Bose–Bose mixture on the edge-centred triangular lattice at filling 1/2 + 1/2

Each site of the infinite edge-centred triangular lattice (a B site divides each bond of a triangular lattice of A sites) holds any number of bosons a and b, with n = n_a + n_b. An A site (1/4 of all) has 6 neighbours, and a B site has 2 neighbours.
H = −Σ_⟨ij⟩ K_ij + Σ u_i, with K_ij = a_i†a_j + b_i†b_j + h.c. and u = 15n_a(n_a − 1) + 15n_b(n_b − 1) + 15n_a n_b.
Bound e, the lowest energy per site at mean density ⟨n_a⟩ = 1/2 and ⟨n_b⟩ = 1/2.

Bounds and percentage ranges are rounded outwards (lower ends down, upper ends up). Gaps and other percentages come from the printed numbers.

Anderson's bound writes H as a sum of overlapping cluster Hamiltonians h, each at least its lowest level. A chemical potential handles the density: replacing u by v = u − 8n shifts e by −8. Each h conserves N = Σ n, so small N can be diagonalized (levels at or near the minimum are rounded down, to certified floors). For the tail of large N, h is bounded by a sum of one-site floors, since ±K_ij ≤ n_i + n_j, and minimizing over the composition gives u ≥ (45/4)n² − 15n.
A bond, from A to B, has h = −K₁₂ + (1/6)v₁ + ½v₂. On |0, ab⟩, |b, a⟩, |a, b⟩, |ab, 0⟩ it is [−1/2, −1, −1, 0; −1, −16/3, 0, −1; −1, 0, −16/3, −1; 0, −1, −1, −1/6]. For N = 0…3 the lowest levels, with their (N_a, N_b), are 0, −4.333 (1, 0), −6.0355 (1, 1), −5.001 (2, 1). For whole n the floor is 1.875n² − (29/6)n ≥ 5n − 12.625 on A and 5.625n² − 12.5n ≥ 5n − 12.5 on B, so h ≥ 5N − 25.125, which is at least −5.125 from N = 4 on. So e ≥ 8 + 3/2 × (−6.0355) ≥ −1.054.

For the star of bonds around an A site, let h be u − 6.41n at the centre, plus the mean of 3u − 19.23n − 6K over its 6 neighbours. For N = 0…11 the lowest levels, with their (N_a, N_b), are 0, −7.735 (1, 0), −12.293 (1, 1), −16.109 (2, 1), −19.629 (2, 2), −22.719 (3, 2), −25.416 (3, 3), −27.424 (4, 3), −24.734 (4, 4), −21.263 (5, 4), −17.359 (5, 5), −12.948 (6, 5). For whole n the floor is 11.25n² − 27.41n ≥ 5.2n − 21.36 on the centre and 5.625n² − 11.705n ≥ 5.2n − 11.31 on each of 6 tips, so h ≥ 5.2N − 89.22, which is at least −26.82 from N = 12 on. The stars add up to H with u replaced by u − 6.41n, so e ≥ 6.41 + 1/4 × (−27.424) ≥ −0.446.

Trial states bound e from above. The best Gutzwiller product of one-site states that was found has probabilities P(0), P(1), … ≈ 0.029, 0.942, 0.029, <0.001, … with |⟨a⟩| = 0.27 and |⟨b⟩| = 0.27 on A, and 0.010, 0.980, 0.010, <0.001, … with |⟨a⟩| = 0.16 and |⟨b⟩| = 0.16 on B. From its unrounded amplitudes, on-site energy 0.247 and hopping −0.256 give e ≤ −0.009. Products of clusters of 2 and 1 sites, holding 1/6 of the bonds, give −0.065. Those of 3 and 1 sites, holding 1/3 of the bonds, give −0.112. A pair gas starts from n = 1 everywhere, each boson in the same superposition, with energy 0. Exciting a bond to the normalized first-order correction to its two sites costs Δ = 18, with matrix element τ = 0.6√10. Let ψ be the square root of a distribution that excites disjoint bonds with weight y² each, y = 0.098. As ψ ≥ 0 and no off-diagonal element of H is positive, other hops can be dropped, and a bond that is excited with probability w adds at most w(Δ − 2τ/y). The monomer–dimer recursion gives w ≥ 0.009002. With 3/2 bonds per site that adds at most −0.279, so e ≤ −0.279.

In the table, a cluster's bonds first have equal weights within a class, each with its share of its ends. Then each u, n_a, n_b and bond gets its own weight. The chemical potential is optimized for every entry. Sectors up to the listed N (lower for a row's smaller clusters) are certified one by one, on symmetric states, which hold the lowest level by Perron–Frobenius. An asterisk means that the tail's floor is reached, so a higher N could do better. Gaps from the reweighted bounds to −0.279 are relative to T = 0.523, the size of the retained hopping energy in the pair gas.
clusters | sites | N ≤ | states in the largest sector | e ≥ (equal) | e ≥ (reweighted) | gap | seconds
bonds | 2 | 18 | 100 | −1.053 | −1.053 | 148% | 0.9
pairs of adjacent bonds | 3, 3 | 7 | 78 | −0.692 | −0.615 | 64% | 0.6
hexagons | 6 | 12 | 36027 | −0.511 | −0.511 | 44% | 22
stars | 7, 3 | 14 | 11984 | −0.489 | −0.446* | 32% | 14

For the stars, leaving the weights of n, of u or of the bonds unoptimized gives −0.460, −0.481 or −0.452. With all weights free, also making equivalent sites agree on every P(n) up to n = 4 gives −0.443. Thus −0.443 ≤ e ≤ −0.279, and the Gutzwiller bound is too high by 51% to 83% of T.

With the hopping scaled by s, using reweighted pairs of adjacent bonds:
s | e ≥ | Gutzwiller e ≤
1/4 | −0.036 | 0.000
1/2 | −0.147 | 0.000
3/4 | −0.341 | 0.000
5/4 | −0.964 | −0.158
3/2 | −1.379 | −0.430
2 | −2.363 | −1.208
As e is concave in s, the true hopping energy at s = 1 is at least (−2.363 + 0.279)/1 = −2.084 and at most (−0.279 + 0.036)/0.75 = −0.324.